A quantum dot of five unit cubes in two layers

Layer 1:
· A ·
B C D

Layer 2:
· · ·
E · ·

Layers are stacked along z, with x to the right and y up the page. Bound the lowest eigenvalue λ of the continuum −∇² in the union of A to E, with ψ = 0 on its surface. How is the kinetic energy shared between the directions?

Bounds, including the ranges in percent, are rounded outwards (lower ones down, upper ones up). Gaps and those ranges come from the printed bounds.

Enlarging the dot lowers λ, so the enclosing 3×2×2 box gives λ ≥ π²(1/9 + 1/4 + 1/4) ≥ 6.031. The ball of the same volume 5, with a radius just under 1.0608, lies lower too (Faber–Krahn), so λ ≥ π²/1.0608² ≥ 8.770. Along a wall-to-wall chord of length ℓ, the kinetic energy is at least π²/ℓ² per unit probability. Summed over the axis-parallel chords through a point, 1/ℓ² is 1/9 + 1/4 + 1 = 49/36 in B and C; 1/9 + 1 + 1 = 19/9 in D; 1/4 + 1 + 1 = 9/4 in A and E. So λ ≥ 49π²/36 ≥ 13.43.

A plane section, which costs at least its own lowest level (certified separately), can replace two of the chords. Each cube then pays for its section and for the chord normal to it.

normal | sections and their lower bounds | a cheapest cube | λ ≥
x | AC, BE 12.33; D 19.73 | B: 12.33 + π²/9 | 13.42
y | BCDE 9.35; A 19.73 | C: 9.35 + π²/4 | 11.81
z | ABCD 8.10; E 19.73 | B: 8.10 + π²/4 | 10.56

The inscribed 3×1×1 box BCD gives λ ≤ 19π²/9 ≤ 20.84. A better trial state mixes the normalized ground states of three boxes, each extended by zero: u₁ on BCD (3×1×1, level 20.84), u₂ on AC (1×2×1, level 22.21) and u₃ on BE (1×1×2, level 22.21). Where they overlap, (∫uᵢuⱼ, ∫∇uᵢ·∇uⱼ) is (0.429, 5.78) for u₁u₂; (0.214, 2.89) for u₁u₃. These are rounded to the safe side, and ψ = 10u₁ + 7u₂ + 3u₃ has ∫ψ² ≥ 230.9 and ∫|∇ψ|² ≤ 4354.78, so λ ≤ 18.87.

Hersch's method gives each shared face its own number p, and adds p∫ψ² over that face to the energy on one side and −p∫ψ² on the other, which changes nothing in total. Each cube then separates into intervals with these Robin coefficients at their ends (∞ at walls), and λ is at least the lowest cube's level. The table gives each interval's two coefficients and its ground state, with rounded constants and coordinates measured within the cube, and adds up the exact levels, each rounded down.

cube | x ends: ground state | y | z | level ≥
A | (∞, ∞): sin(πx) | (−1.8, ∞): sinh(1.68(1−y)) | (∞, ∞): sin(πz) | 9.86 − 2.82 + 9.86 = 16.90
B | (∞, −0.4): sin(1.26x) | (∞, ∞): sin(πy) | (∞, 1.8): sin(2.25z) | 1.59 + 9.86 + 5.04 = 16.49
C | (0.4, 1.8): cos(1.26x − 0.31) | (∞, 1.8): sin(2.25y) | (∞, ∞): sin(πz) | 1.59 + 5.04 + 9.86 = 16.49
D | (−1.8, ∞): sinh(1.68(1−x)) | (∞, ∞): sin(πy) | (∞, ∞): sin(πz) | −2.82 + 9.86 + 9.86 = 16.90
E | (∞, ∞): sin(πx) | (∞, ∞): sin(πy) | (−1.8, ∞): sinh(1.68(1−z)) | 9.86 + 9.86 − 2.82 = 16.90

Hence λ ≥ 16.49, set by B and C, which beats the planes' 13.42. Subdividing tightens this. Each row below uses the optimal p on its grid for the lower bound, and Rayleigh–Ritz with piecewise triquadratic functions for the upper one. Graded parts grow as 1:3:5 from both ends.

parts per side | numbers p | functions | lower | upper | gap/upper | time
1 | 4 | 9 | 16.60 | 18.03 | 7.9% | 10 ms
2 equal | 76 | 171 | 16.84 | 17.80 | 5.4% | 20 ms
4 equal | 784 | 1911 | 17.22 | 17.65 | 2.4% | 0.1 s
4 graded | 784 | 1911 | 17.33 | 17.63 | 1.7% | 90 ms
6 graded | 2844 | 7139 | 17.45 | 17.61 | 0.91% | 0.6 s

Let T be the ground state's kinetic energy along one axis. Multiplying that term by t is the same as dividing lengths along the axis by √t, and the new level is at most 17.61 + (t − 1)T.

axis | t | lower | upper | hence
x | 0.64 | 16.08 | 16.34 | T ≤ 4.25
x | 1.44 | 18.44 | 18.76 | T ≥ 1.88
y | 0.64 | 14.87 | 15.12 | T ≤ 7.62
y | 1.44 | 19.56 | 19.88 | T ≥ 4.43
z | 0.64 | 14.11 | 14.37 | T ≤ 9.73
z | 1.44 | 20.46 | 20.79 | T ≥ 6.47

With 17.45 ≤ λ ≤ 17.61, T is 10% to 25% of λ along x (the best trial state has 17.1%), 25% to 44% of λ along y (the best trial state has 34.3%) and 36% to 56% of λ along z (the best trial state has 48.6%).